Local energies of the spin-3/2 Ising chain with single-ion anisotropy and a field along x

Each site n ∈ ℤ has a spin Sₙ of length 3/2 (ħ = 1), and

H = Σₙ [−SᶻₙSᶻₙ₊₁ − 0.5 (Sᶻₙ)² − 2.25 Sˣₙ].

Bound the ground-state energy per site, e, by Barta's inequality with Jastrow functions.

Bounds are rounded outwards (lower ones down, upper ones and ⟨H⟩ up), but values after ≈ are rounded to the nearest. Gaps come from the printed bounds.

No off-diagonal element in the z basis is positive. The ground state is then nonnegative, so for any ψ > 0, e is an average of the local energy Hψ/ψ per site over configurations, and at least its minimum. For spins of length s and z component m, put ψ = φ Π √binomial(2s, s + m). A step from m to m ± 1 then contributes s ∓ m in place of a square root. Single and double arrows are m = ±½ and ±3/2.

For φ = 1 the local energy is −6.75 on the repeated pattern ⇑, −3.75 on ↑, −4.75 on ⇑↑, −3.25 on ⇑↓ and −65/12 on ⇑⇑↑, and a search of all patterns finds nothing lower than −6.75.

For φ = Πₙ u^((Sᶻₙ)²), lowering Sᶻₙ multiplies φ by u^(−2Sᶻₙ + 1) (with the values before the move).

pattern | local energy | at u = 7/5
⇑ | −3.375 − 3.375u⁻² | −5.0969
↑ | −2.625 − 1.125u² | −4.8300
⇑↑ | −2.5 − 1.6875u⁻² − 0.5625u² | −4.4635
⇑↓ | −1 − 1.6875u⁻² − 0.5625u² | −2.9635
⇑⇑↑ | −67/24 − 2.25u⁻² − 0.375u² | −4.6746

Each piece of the local energy depends on at most two consecutive spins, so a configuration is a path through overlapping words, and the lowest is a cycle. The table shows a few, including the lowest from a search of them all, the pattern ⇑, so e ≥ −999/196 ≈ −5.0969.

For φ = Πₙ u^((Sᶻₙ)²) v^(2 SᶻₙSᶻₙ₊₁), lowering Sᶻₙ multiplies φ by u^(−2Sᶻₙ + 1) v^(−2Sᶻₙ₋₁ − 2Sᶻₙ₊₁).

pattern | local energy | at u = 5/4, v = 10/9
⇑ | −3.375 − 3.375u⁻²v⁻⁶ | −4.52291
↑ | −0.375 − 2.25v⁻² − 1.125u²v² | −4.3676
⇑↑ | −1.375 − 1.6875u⁻²v⁻² − 1.125v⁻⁶ − 0.5625u²v⁶ | −4.5015
⇑↓ | 0.125 − 1.6875u⁻²v² − 1.125v⁶ − 0.5625u²v⁻⁶ | −3.7923
⇑⇑↑ | −49/24 − 2.25u⁻²v⁻⁴ − 0.75v⁻⁶ − 0.375u²v⁶ | −4.4876

With words of three spins, the search finds no cycle below the pattern ⇑, so e ≥ −4.5230.

For φ = Πₙ u^((Sᶻₙ)²) v^(2 SᶻₙSᶻₙ₊₁) w^(2 SᶻₙSᶻₙ₊₂), lowering Sᶻₙ multiplies φ by u^(−2Sᶻₙ + 1) v^(−2Sᶻₙ₋₁ − 2Sᶻₙ₊₁) w^(−2Sᶻₙ₋₂ − 2Sᶻₙ₊₂).

pattern | local energy | at u = 23/20, v = 11/10, w = 23/22
⇑ | −3.375 − 3.375u⁻²v⁻⁶w⁻⁶ | −4.4783
↑ | −0.375 − 2.25v⁻²w⁻² − 1.125u²v²w² | −4.0440
⇑↑ | −1.375 − 1.6875u⁻²v⁻²w⁻⁶ − 1.125v⁻⁶w⁻² − 0.5625u²v⁶w² | −4.2041
⇑↓ | 0.125 − 1.6875u⁻²v²w⁻⁶ − 1.125v⁶w⁻² − 0.5625u²v⁻⁶w² | −3.3399
⇑⇑↑ | −49/24 − 2.25u⁻²v⁻⁴w⁻⁴ − 0.75v⁻⁶w⁻⁶ − 0.375u²v⁶w⁶ | −4.4858
⇑⇑⇓⇓ | −1.125 − 3.375u⁻²w⁶ | −4.4570

With words of five spins, the search finds no cycle below the pattern ⇑⇑↑, so e ≥ −4.4858.

A matrix-product state of bond dimension 16 gives e ≤ −4.337. Each row below optimizes one factor for every product of z components of its type and of even degree. The factors printed above were simplified, so a row of the same type can do better. A gap is the distance to −4.337 as a fraction of that bound's depth below the infinite-temperature energy of −0.625.

products | factors | e ≥ | gap | some lowest patterns | ⟨H⟩ in ψ | time
one site | 1 | −4.985 | 17% | ⇑, ↑ | −3.545 | 0.01 s
pairs, distance ≤ 1 | 2 | −4.511 | 4.7% | ⇑, ⇑↑, ↓⇓ | −4.133 | 0.01 s
pairs, distance ≤ 2 | 3 | −4.485 | 4.0% | ⇑, ⇑⇑↑, ⇑⇑⇓⇓ | −4.162 | 0.01 s
pairs, distance ≤ 3 | 4 | −4.469 | 3.6% | ⇑⇑⇑↑, ⇑⇑⇓⇓, ↓⇓⇓⇓ | not computed | 0.1 s
degree ≤ 4, distance ≤ 2 | 12 | −4.382 | 1.2% | ⇑, ⇑⇓, ↓⇓ | −4.245 | 0.3 s
degree ≤ 4, distance ≤ 3 | 23 | −4.372 | 0.94% | ⇑, ⇓, ↓⇓ | not computed | 3 s

So local energies and that state give −4.372 ≤ e ≤ −4.337. The lower bound comes from the optimized factors of the row “degree ≤ 4, distance ≤ 3”, by a separate certificate that is not printed. For comparison, locally translation-invariant density matrices on three spins give e ≥ −4.359 (0.06 s), a gap of 0.022, which is 1.6 times narrower than the 0.035 of local energies. Altogether, with those density matrices, −4.359 ≤ e ≤ −4.337.